Intermediate Hamiltonians for the exponential well

In the continuum in three dimensions, H = −∇² + V(r) (ħ = 1, mass ½), with V(r) = −10e^(−r). Bound the lowest level E with ℓ = 0 and with ℓ = 1, by splitting off a solvable Coulomb Hamiltonian H₀ and projecting the rest on N functions. Errors, in brackets, are relative to the binding energy.

Bounds are rounded outwards (lower ones down, upper ones up), and the Sturmians' κ and Z in the safe direction. Errors come from the printed numbers.

Write H = H₀ + W with W > 0. By Cauchy–Schwarz, W ≥ Σ|i⟩(B⁻¹)ᵢⱼ⟨j| for any N functions, where Bᵢⱼ = ⟨i|1/W|j⟩. Bazley takes H₀'s lowest eigenstates, so the levels are bounded below by those of an N×N matrix, but capped at the first level of H₀ that is left out. Ritz's upper bound uses ⟨i|W|j⟩ in place of B⁻¹. Integrals and eigenvalues are enclosed in interval arithmetic, and errors are measured from the middle of a validated node count's interval. The tables give that matrix's lowest eigenvalue, the cap, and the resulting bounds.

For ℓ = 0, −2.1824077 < E < −2.1824076, and the next level is between −0.06964 and −0.06963. The base potential −3.9/r leaves W = 3.9/r − 10e^(−r). H₀'s levels begin −3.8025, −0.950625 and −0.4225, and its first two reduced radial functions are r e^(−39r/20) and (1 − 39r/40)r e^(−39r/40). In the first, ⟨1/W⟩ ≈ 1.884826, whose inverse 0.530553 replaces ⟨W⟩ = 60306129/23529800 ≈ 2.56297. For N = 2, with normalized functions, B ≈ [[1.884826, −0.2289160], [−0.2289160, 1.394009]] and B⁻¹ ≈ [[0.541350, 0.0888973], [0.0888973, 0.731954]].
N | matrix's lowest | cap | lower | Ritz | lower, next level
1 | −3.272 | −0.950625 | −3.28 (50%) | −1.23 (44%) | −0.951 (1270%)
2 | −3.264 | −0.4225 | −3.27 (50%) | −1.56 (29%) | −0.423 (507%)
3 | −3.261 | −1521/6400 | −3.27 (50%) | −1.61 (26%) | −0.238 (242%)
4 | −3.259 | −0.1521 | −3.26 (49%) | −1.63 (25%) | −0.217 (212%)
6 | −3.258 | −0.0776020 | −3.26 (49%) | −1.64 (25%) | −0.217 (212%)

The deeper base −21/r, tuned for N = 6, has the levels −441/4, −441/16 and −49/4. In its lowest state, ⟨1/W⟩ ≈ 0.00733638, whose inverse 136.307 replaces ⟨W⟩ = 1127637/5324 ≈ 211.803. For N = 2, with normalized functions, B ≈ [[0.00733638, −0.00297788], [−0.00297788, 0.0322074]] and B⁻¹ ≈ [[141.622, 13.0943], [13.0943, 32.2595]].
N | matrix's lowest | cap | lower | Ritz | lower, next level
1 | 26.06 | −441/16 | −27.6 (1160%) | 102 (4770%) | −27.6 (39500%)
2 | −0.656 | −49/4 | −12.3 (464%) | 0.94 (143%) | −12.3 (17600%)
3 | −2.2277 | −441/64 | −6.90 (216%) | −2.08 (4.7%) | −6.90 (9810%)
4 | −2.2529 | −4.41 | −4.41 (102%) | −2.140 (1.9%) | −4.41 (6230%)
6 | −2.2529 | −9/4 | −2.253 (3.2%) | −2.140 (1.9%) | −2.25 (3130%)
The cap sets the lower bound on E at N = 1, 2, 3 and 4.

Bound Coulomb states are not complete, but the Sturmians Sₙ, which are r e^(−κr) times Laguerre polynomials orthonormal in the weight 1/r, are. With a base −Z/r, they make H₀ + κ² diagonal, with entries 2κ(n + 1) − Z for n = 0, 1, …. Projecting W on Sₙ/r then proves E ≥ −κ² if that diagonal plus B⁻¹ is positive, and no omitted entry is negative. Any Z ≥ 3.7 keeps W positive, and Z is taken about as large as the omitted entries allow. The Ritz column uses its own κ, at which −κ² is its result. For N = 1, κ = 1.501 and Z = 6 give the entries −2.998 and 0.004, and B⁻¹ ≈ 2.998074 lifts the first to 0.000074. For N = 2, κ = 1.4792 and Z = 8.8 give the entries −5.8416, −2.8832 and 0.0752. Then B ≈ [[0.17034501, −0.012484326], [−0.012484326, 0.16061873]], and the sum [[0.0624713, 0.458903], [0.458903, 3.37839]] has determinant 0.00046.
N | κ | Z | lower | Sturmian Ritz | time
1 | 1.501 | 6 | −2.254 (3.3%) | −2.02 (7.4%) | 60 ms
2 | 1.4792 | 8.8 | −2.1881 (0.26%) | −2.099 (3.8%) | 0.1 s
3 | 1.4774 | 11.8 | −2.18272 (0.014%) | −2.1726 (0.45%) | 0.2 s
4 | 1.477349 | 14 | −2.18257 (0.0074%) | −2.18194 (0.021%) | 0.3 s
6 | 1.4773036 | 20 | −2.182426 (0.00084%) | −2.18223 (0.0081%) | 0.6 s
From below, two Sturmians beat the best result with six bound states.

For ℓ = 1, −0.33406 < E < −0.33405. With the base −3.9/r, H₀'s levels begin −0.950625, −0.4225 and −1521/6400, and its first two reduced radial functions are r²e^(−39r/40) and (1 − 13r/40)r²e^(−13r/20). In the first, ⟨1/W⟩ ≈ 1.840847, whose inverse 0.543228 replaces ⟨W⟩ ≈ 0.639239. For N = 2, with normalized functions, B ≈ [[1.84085, 0.226541], [0.226541, 1.93277]] and B⁻¹ ≈ [[0.551178, −0.0646038], [−0.0646038, 0.524964]].
N | matrix's lowest | cap | lower | Ritz
1 | −0.4074 | −0.4225 | −0.423 (27%) | −0.311 (6.9%)
2 | −0.4076 | −1521/6400 | −0.408 (22%) | −0.315 (5.7%)
3 | −0.4067 | −0.1521 | −0.407 (22%) | −0.317 (5.1%)
4 | −0.40602 | −0.105625 | −0.407 (22%) | −0.318 (4.8%)
6 | −0.4053 | −0.0594141 | −0.406 (22%) | −0.319 (4.5%)
The cap sets the lower bound on E at N = 1.

The deeper base −9.4/r, tuned for N = 6, has the levels −5.5225, −2209/900 and −1.380625. In its lowest state, ⟨1/W⟩ ≈ 0.1754938, whose inverse 5.69821 replaces ⟨W⟩ ≈ 7.23333. For N = 2, with normalized functions, B ≈ [[0.1754938, −0.04911505], [−0.04911505, 0.3436475]] and B⁻¹ ≈ [[5.93563, 0.848336], [0.848336, 3.03121]].
N | matrix's lowest | cap | lower | Ritz
1 | 0.1757 | −2209/900 | −2.46 (636%) | 1.72 (615%)
2 | −0.3573 | −1.380625 | −1.39 (316%) | −0.294 (12%)
3 | −0.3577 | −0.8836 | −0.884 (165%) | −0.294 (12%)
4 | −0.3581 | −2209/3600 | −0.614 (84%) | −0.298 (11%)
6 | −0.3581 | −2209/6400 | −0.359 (7.5%) | −0.300 (10%)
The cap sets the lower bound on E at N = 1, 2, 3 and 4.

With Sturmians, the entries are 2κ(n + 2) − Z. For N = 1, κ = 0.675 and Z = 4.01 give the entries −1.31 and 0.04, and B⁻¹ ≈ 1.31154 lifts the first to 0.0015. For N = 2, κ = 0.604 and Z = 4.82 give the entries −2.404, −1.196 and 0.012. Then B ≈ [[0.3727035, 0.1409069], [0.1409069, 0.3747427]], and the sum [[0.723726, −1.17606], [−1.17606, 1.91471]] has determinant 0.0026.
N | κ | Z | lower | Sturmian Ritz | time
1 | 0.675 | 4.01 | −0.456 (37%) | none found | 80 ms
2 | 0.604 | 4.82 | −0.365 (9.3%) | none found | 0.2 s
3 | 0.589 | 5.8 | −0.347 (3.9%) | −0.270 (19%) | 0.3 s
4 | 0.5834 | 6.9 | −0.3404 (1.9%) | −0.322 (3.6%) | 0.3 s
6 | 0.5799 | 9.2 | −0.3363 (0.67%) | −0.3286 (1.6%) | 0.6 s
From below, three Sturmians beat the best result with six bound states.